Confining the equilibrium size of ¹A₁ in two electrons on four charges 3/4 (triangle with a long tail)

Two electrons move in the continuum around fixed point charges: X(1), X(2) and X(3) form an equilateral triangle of side R, and X(4) is a distance 2R beyond X(3), on the line from the triangle's centre. In atomic units Ĥ = h₁ + h₂ + 1/r₁₂ + C/R, with h = −∇²/2 − (3/4)/r_X(1) − (3/4)/r_X(2) − (3/4)/r_X(3) − (3/4)/r_X(4). Here C/R is the centres' exact repulsion, so C is 3·(9/16)/1 + (9/16)/2 + 2·(9/16)/2.909 ≈ 2.355. The point group is C2v, with X(1) at (0, 0.50, −0.93)R, X(2) at (0, −0.50, −0.93)R, X(3) at (0, 0, −0.07)R and X(4) at (0, 0, 1.93)R. E(R) is the lowest level in ¹A₁ (totally symmetric). Where is its minimum, with the shape held fixed?

Bounds are rounded outwards (lower ones down, upper ones up), C is rounded down in the bound for small R, and each chord's constant term comes from its rounded slope. Gaps and percentages come from the printed numbers, and the gaps are rounded up.

At each size, h is replaced by certified lower bounds on its levels, and 1/r₁₂ by the smaller (Q r₁₂ Q)⁻¹ on a set Q of orbital pairs. That is Bazley's lower bound on E, and it also gives a ρ below the next level. A normalized ψ of K correlated Gaussians gives the upper bound λ, with residual r = (Ĥ − λ)ψ. For a shift c that makes Ĥ + c positive, (Ĥ − E)(Ĥ − ρ)/(Ĥ + c) ≥ 0. This weighted form of Temple's inequality puts E within the gap μ(ρ + c)/(ρ − λ) of λ, for a certified μ ≥ ⟨r|(Ĥ + c)⁻¹|r⟩, rounded up far enough to cover the rounding of λ. An uncertified scan with a small basis locates the well and guides the choice of sizes. At R = 1.72, where ρ = −0.612 and c = 2.891:

K | λ | weighted gap
8 | −0.881 | 0.0132·2.279/0.269 ≤ 0.112
16 | −0.8859 | 0.00375·2.279/0.2739 ≤ 0.0313
32 | −0.88730 | 0.000767·2.279/0.27530 ≤ 0.00635
64 | −0.887580 | 0.000117·2.279/0.275580 ≤ 0.000968
128 | −0.887619 | 1.34×10⁻⁵·2.279/0.275619 ≤ 0.000111
256 | −0.8876235 | 1.58×10⁻⁶·2.279/0.2756235 ≤ 0.0000131

The well's lowest upper bound is U = −0.8876235, at R = 1.72. Other sizes, each with its own c, can do with fewer Gaussians where they lie well above that:

R | Bazley | ρ | K | λ | weighted gap | best lower bound L | seconds
0.5 | 0.3719 | 1.456 | 8 | 0.424 | 0.0242·5.546/1.032 ≤ 0.131 | 0.3719 | 4.5
1.15 | −0.8329 | −0.358 | 32 | −0.80462 | 0.000837·2.894/0.44662 ≤ 0.00543 | −0.81005 | 4.6
1.55 | −0.9052 | −0.571 | 128 | −0.883101 | 1.34×10⁻⁵·2.41/0.312101 ≤ 0.000104 | −0.883205 | 14
1.675 | −0.9086 | −0.602 | 256 | −0.8873579 | 1.54×10⁻⁶·2.312/0.2853579 ≤ 0.0000125 | −0.8873704 | 46
1.705 | −0.9082 | −0.608 | 256 | −0.8875986 | 1.84×10⁻⁶·2.291/0.2795986 ≤ 0.0000151 | −0.8876137 | 42
1.72 | −0.9088 | −0.612 | 256 | −0.8876235 | 1.58×10⁻⁶·2.279/0.2756235 ≤ 0.0000131 | −0.8876366 | 55
1.732 | −0.9077 | −0.614 | 256 | −0.8875999 | 1.77×10⁻⁶·2.017/0.2735999 ≤ 0.0000131 | −0.8876130 | 43
1.765 | −0.9077 | −0.620 | 256 | −0.8873470 | 1.70×10⁻⁶·1.996/0.2673470 ≤ 0.0000127 | −0.8873597 | 40
1.9 | −0.9018 | −0.638 | 128 | −0.883881 | 1.36×10⁻⁵·1.913/0.245881 ≤ 0.000106 | −0.883987 | 20
2.5 | −0.8571 | −0.669 | 64 | −0.84422 | 0.000121·1.659/0.17522 ≤ 0.00115 | −0.84537 | 6.4
5.5 | −0.6628 | −0.605 | 8 | −0.6532 | 0.0119·1.557/0.0482 ≤ 0.3845 | −0.6628 | 3.9
12 | −0.5875 | −0.578 | 8 | −0.5843 | 0.00384·1.796/0.0063 ≤ 1.0948 | −0.5875 | 9.0

Scaling lengths by R turns R²Ĥ into a kinetic energy plus R times a fixed potential, so R²E is concave and lies above its chords. Between sizes a and b, R²(E − U) is therefore at least its own chord less |U|(R − a)(b − R). Give each size with L > U the reach w = R√((L − U)/|U|), rounded down. By Cauchy–Schwarz, E stays above U between two sizes whose reaches add up to more than the step between them:

R | L − U | w | w + next w, against the step
0.5 | 1.2595235 | 0.595 | 0.934 > 0.65
1.15 | 0.0775735 | 0.339 | 0.448 > 0.4
1.55 | 0.0044185 | 0.109 | 0.1372 > 0.125
1.675 | 0.0002531 | 0.0282 | 0.03386 > 0.03
1.705 | 0.0000098 | 0.00566 | —
1.72 | −0.0000131 | no reach | —
1.732 | 0.0000105 | 0.00595 | 0.03635 > 0.033
1.765 | 0.0002638 | 0.0304 | 0.1514 > 0.135
1.9 | 0.0036365 | 0.121 | 0.666 > 0.6
2.5 | 0.0422535 | 0.545 | 3.305 > 3
5.5 | 0.2248235 | 2.76 | 9.73 > 6.5
12 | 0.3001235 | 6.97 | —

For small R, uniting the centres and dropping the electrons' repulsion (1s², charge 3) gives E ≥ −9 + 2.3554/R, which is at least 2.77 up to R = 0.2. Its reach there is 0.405, and 1 > 0.3 joins it to R = 0.5. For large R, the lowest level of h is above −0.4384 at R = 12 and never falls on stretching (Lieb and Simon), so from there on E ≥ −0.8768 > U. Over all R, then, E is lowest between R = 1.705 and 1.732 (±0.79%). The chords there, rounded down to R²E ≥ 2.6107167 − 3.0445935R and 2.6341575 − 3.0582219R, keep E above −0.887645 and −0.887639, so that minimum is in [−0.887645, −0.8876235]. The minimum is between 0.3251235 and 0.325145 below separated centres with one 1s electron on a charge 3/4 and one 1s electron on another charge 3/4 (−9/32 − 9/32 = −0.5625), a depth known to ±0.0033%. Other ways of breaking up, or of changing shape, may lie lower. Bazley's bounds alone first exceed U at R = 1.15 and 2.5, going outwards.